The Neumann gap of a polyomino of 21 squares

· · · A B · ·
· · C D E F G
H I J K L · ·
M N O P Q · ·
· R S T U · ·

With ∂ψ/∂n = 0 on the boundary of these 21 unit squares, the continuum −∇² has λ₁ = 0. Bound λ₂. How good are the upper bounds from its area and moments?

Bounds are rounded outwards (lower ones down, upper ones up). Widths and ratios come from the printed bounds.

Let m be the mean of ψ on a square. Over adjacent pairs, Σ(m − m′)² ≤ ∫|∇ψ|², and the variance within the squares is at most ∫|∇ψ|²/π². Adding the variances between and within them gives 1/λ₂ ≤ 1/a + 1/π², where a is the gap of the squares' graph Laplacian.

Dropping BE, CJ, EL, MN, NO, OP, PQ, RS, ST and TU leaves a tree. Join every pair of squares by its path. By Cauchy–Schwarz, 21/a is at most the largest total length of the paths through one link.

link | smaller side | sizes | each side's summed distances to it | total length
JK | HIJMNORS | 8, 13 | 14, 26 | 8×13 + 13×14 + 8×26 = 494
DK | ABCDEFG | 7, 14 | 10, 31 | 7×14 + 14×10 + 7×31 = 455
IJ | HIMNR | 5, 16 | 6, 42 | 5×16 + 16×6 + 5×42 = 386
DE | EFG | 3, 18 | 3, 49 | 3×18 + 18×3 + 3×49 = 255
KL | LQU | 3, 18 | 3, 42 | 3×18 + 18×3 + 3×42 = 234
EF | FG | 2, 19 | 1, 67 | 2×19 + 19×1 + 2×67 = 191
HI | HM | 2, 19 | 1, 61 | 2×19 + 19×1 + 2×61 = 179
IN | NR | 2, 19 | 1, 61 | 2×19 + 19×1 + 2×61 = 179
LQ | QU | 2, 19 | 1, 60 | 2×19 + 19×1 + 2×60 = 177
AD | AB | 2, 19 | 1, 52 | 2×19 + 19×1 + 2×52 = 161
JO | OS | 2, 19 | 1, 50 | 2×19 + 19×1 + 2×50 = 157
KP | PT | 2, 19 | 1, 45 | 2×19 + 19×1 + 2×45 = 147
FG | G | 1, 20 | 0, 86 | 20 + 86 = 106
HM | M | 1, 20 | 0, 80 | 20 + 80 = 100
NR | R | 1, 20 | 0, 80 | 20 + 80 = 100
QU | U | 1, 20 | 0, 79 | 20 + 79 = 99
AB | B | 1, 20 | 0, 71 | 20 + 71 = 91
OS | S | 1, 20 | 0, 69 | 20 + 69 = 89
PT | T | 1, 20 | 0, 64 | 20 + 64 = 84
CD | C | 1, 20 | 0, 54 | 20 + 54 = 74

So a ≥ 21/494 and λ₂ ≥ 0.0423. The full Laplacian has the diagonal (2, 2, 2, 4, 4, 2, 1, 2, 3, 4, 4, 3, 2, 4, 4, 4, 3, 2, 3, 3, 2). With 0.206 taken off it, the pivots are 1.79, 1.24, 1.79, 2.43, 2.12, 1.32, 0.038, 1.79, 2.24, 2.21, 0.074, −296, 1.08, 1.77, 2.66, 3.37, 2.61, 1.03, 0.778, 0.711, 0.088. Only L's is negative, so a > 0.206 and λ₂ ≥ 0.201. From above, try a bilinear ψ with these corner values:

  ·   ·   ·  10  11  12   ·   ·
  ·   ·   1   6  10  14  21  24
−13 −11  −4   1   6  12  21  24
−13 −11  −8  −3   1   2   ·   ·
−13 −12  −9  −6  −3  −2   ·   ·
  · −11 −10  −7  −5  −4   ·   ·

Summed from A to U, ∫|∇ψ|² = (84 + 48 + 300 + 244 + 208 + 394 + 54 + 24 + 190 + 246 + 244 + 436 + 16 + 60 + 124 + 148 + 102 + 28 + 60 + 52 + 30)/6 = 1546/3, ∫ψ² = (3120 + 4992 + 186 + 1312 + 4072 + 10600 + 18252 + 5196 + 2692 + 564 + 178 + 1204 + 5410 + 3630 + 1582 + 346 + 60 + 3982 + 2334 + 1018 + 456)/36 = 35593/18 and ∫ψ = 1. Without its mean, ψ gives λ₂ ≤ 0.261. On triangles of diameter h, Crouzeix–Raviart elements with Liu's correction, and conforming linear ones, give these lower and upper bounds:

h | edges | lower | upper | width/upper | time
1 | 138 | 0.219 | 0.260 | 16% | 10 ms
1/2 | 528 | 0.230 | 0.246 | 6.5% | 30 ms
1/4 | 2064 | 0.2347 | 0.2406 | 2.5% | 60 ms
1/8 | 8160 | 0.2364 | 0.2388 | 1.0% | 0.5 s (also bounding λ₃ to λ₆)

From the picture's lower left corner, the centroid is (45/14, 97/42), the variances of x and y are 1457/588 and 2939/1764, and their covariance is 104/147. So 2x + y, less its mean, gives λ₂ ≤ 0.348, which is 1.5 times the table's 0.2388. The disc of equal area (Szegő–Weinberger) gives 1.8412²π/21 ≤ 0.508, or 2.1 times.